Vibrational levels v = 0 to 5 of ²³Na²⁸Si

The ⁴Σ⁻ state of ²³Na²⁸Si, not rotating and with electron spin ignored, is modelled in cm⁻¹ on the whole line by

H = −1.336 d²/dx² + V, V = 12690y² − 100y³ + 1600y⁴ − 200y⁵, y = 1 − e⁻ˣ < 1.

Here x = 1(r − 2.7) for a bond length r in Å, and the reduced mass 12.62 u gives the kinetic coefficient K = 1.336. V was fitted to CCSD(T)/def2-TZVPP energies from 2.35 to 3.32 Å (rms error 2 cm⁻¹ about its unrounded minimum) and made to keep a single well outside that range; the rounded numbers define H.

Enclose the eigenvalues E₀ < … < E₅. Could a single Morse curve have these 6 levels? All claims are about this model, not about experiment.

Bounds, including derived ones and any figure marked "at least", are rounded outwards (lower ones down, upper ones up). Unless stated otherwise, widths and differences come from the printed numbers.

A lower bound on E₅ from a trial function needs one on E₆ first. The Morse curve M = 12900(y − 0.0003)² − 8 lies under V, since V − M ≈ 7.999 + 7.74y − 210y² − 100y³ + 1600y⁴ − 200y⁵ is never negative for y ≤ 1 (Sturm's theorem). Its levels, 262.4809(v + ½) − 1.336(v + ½)² − 8, are lower bounds by the min–max principle: E₀ ≥ 122.9, E₁ ≥ 382.7, E₂ ≥ 639.8, E₃ ≥ 894.3, E₄ ≥ 1146.1, E₅ ≥ 1395.2 and E₆ ≥ 1641.6.

As trial functions take φ_v = exp(−(97.57 − v)x − 98.1e⁻ˣ) L_v^(195.14 − 2v)(196.2e⁻ˣ), with L a Laguerre polynomial. They are the eigenfunctions of a Morse curve close to 12857(y − 0.000306)², and their mean energies ε and variances σ² are rational. Kato's inequalities, ε − σ²/(β − ε) ≤ E_v ≤ ε + σ²/(ε − α) for E_(v−1) ≤ α < ε < β ≤ E_(v+1), pass each level's best bound so far to its neighbour. Going down, the first step is 1398.80702 − 8.0448/(1641.6 − 1398.80702) for E₅. Going up from E₀ ≤ 129.9980, the first step is 388.20714 + 1.625/258.20914 for E₁.

v | ε | σ² | lower | upper
0 | 129.99792 | 0.9361 | 129.9942 | 129.9980
1 | 388.20714 | 1.625 | 388.2007 | 388.2135
2 | 644.20037 | 2.518 | 644.1904 | 644.2103
3 | 897.96985 | 3.2296 | 897.9570 | 897.9826
4 | 1149.50792 | 4.4964 | 1149.4898 | 1149.5258
5 | 1398.80702 | 8.0448 | 1398.7738 | 1398.8393

Lehmann's method uses all functions at once: if (H − λ)(H − 1641.6) is negative on a j-dimensional space, at least j levels lie between λ and 1641.6, and as at most 6 lie below that, E_(6−j) > λ. Take exp(−(92.57 + k)x − 98.1e⁻ˣ) for k = 0, …, N − 1, which span φ₀ to φ₅ at N = 6. With Ritz values from above, the widths, in parts per million of the fundamental (258.2 cm⁻¹), are as follows. The first row is the table above, and the others are taken before rounding. Only the first row's time includes optimizing the exponents.

functions | E₀ | E₁ | E₂ | E₃ | E₄ | E₅ | time
one each | 15 | 50 | 77 | 99 | 140 | 250 | 500 ms
N = 6 | 0.0091 | 0.31 | 2.7 | 8.9 | 27 | 120 | 10 ms
N = 10 | <0.001 | <0.001 | <0.001 | <0.001 | 0.0064 | 2.6 | 10 ms
N = 14 | <0.001 | <0.001 | <0.001 | <0.001 | <0.001 | <0.001 | 10 ms

Combining the same 6 functions divides the width by 1600 for E₀, and by 2.1 for E₅. For v = 3, ε is provably below E_v (by 0.00018), so the mean alone would have been a false upper bound. The best of these enclosures for ²³Na²⁸Si, rounded outwards, are:

v | E_v | E_v − 2E_(v−1) + E_(v−2)
0 | [129.99594, 129.99595] | –
1 | [388.20476, 388.20477] | –
2 | [644.19947, 644.19948] | [−2.21413, −2.21409]
3 | [897.97003, 897.97004] | [−2.22417, −2.22413]
4 | [1149.50668, 1149.50669] | [−2.23393, −2.23389]
5 | [1398.79990, 1398.79991] | [−2.24345, −2.24341]

A Morse spectrum has equal second differences, so these levels are not one. Extrapolating it from the lowest three gives 10E₂ − 15E₁ + 6E₀ for v = 5. That lies in [1398.89879, 1398.89910], and is too high by at least 0.098 cm⁻¹.

Gaps and ratios use the printed bounds unless stated. Intermediate decimals and uncertified values are each rounded from full precision.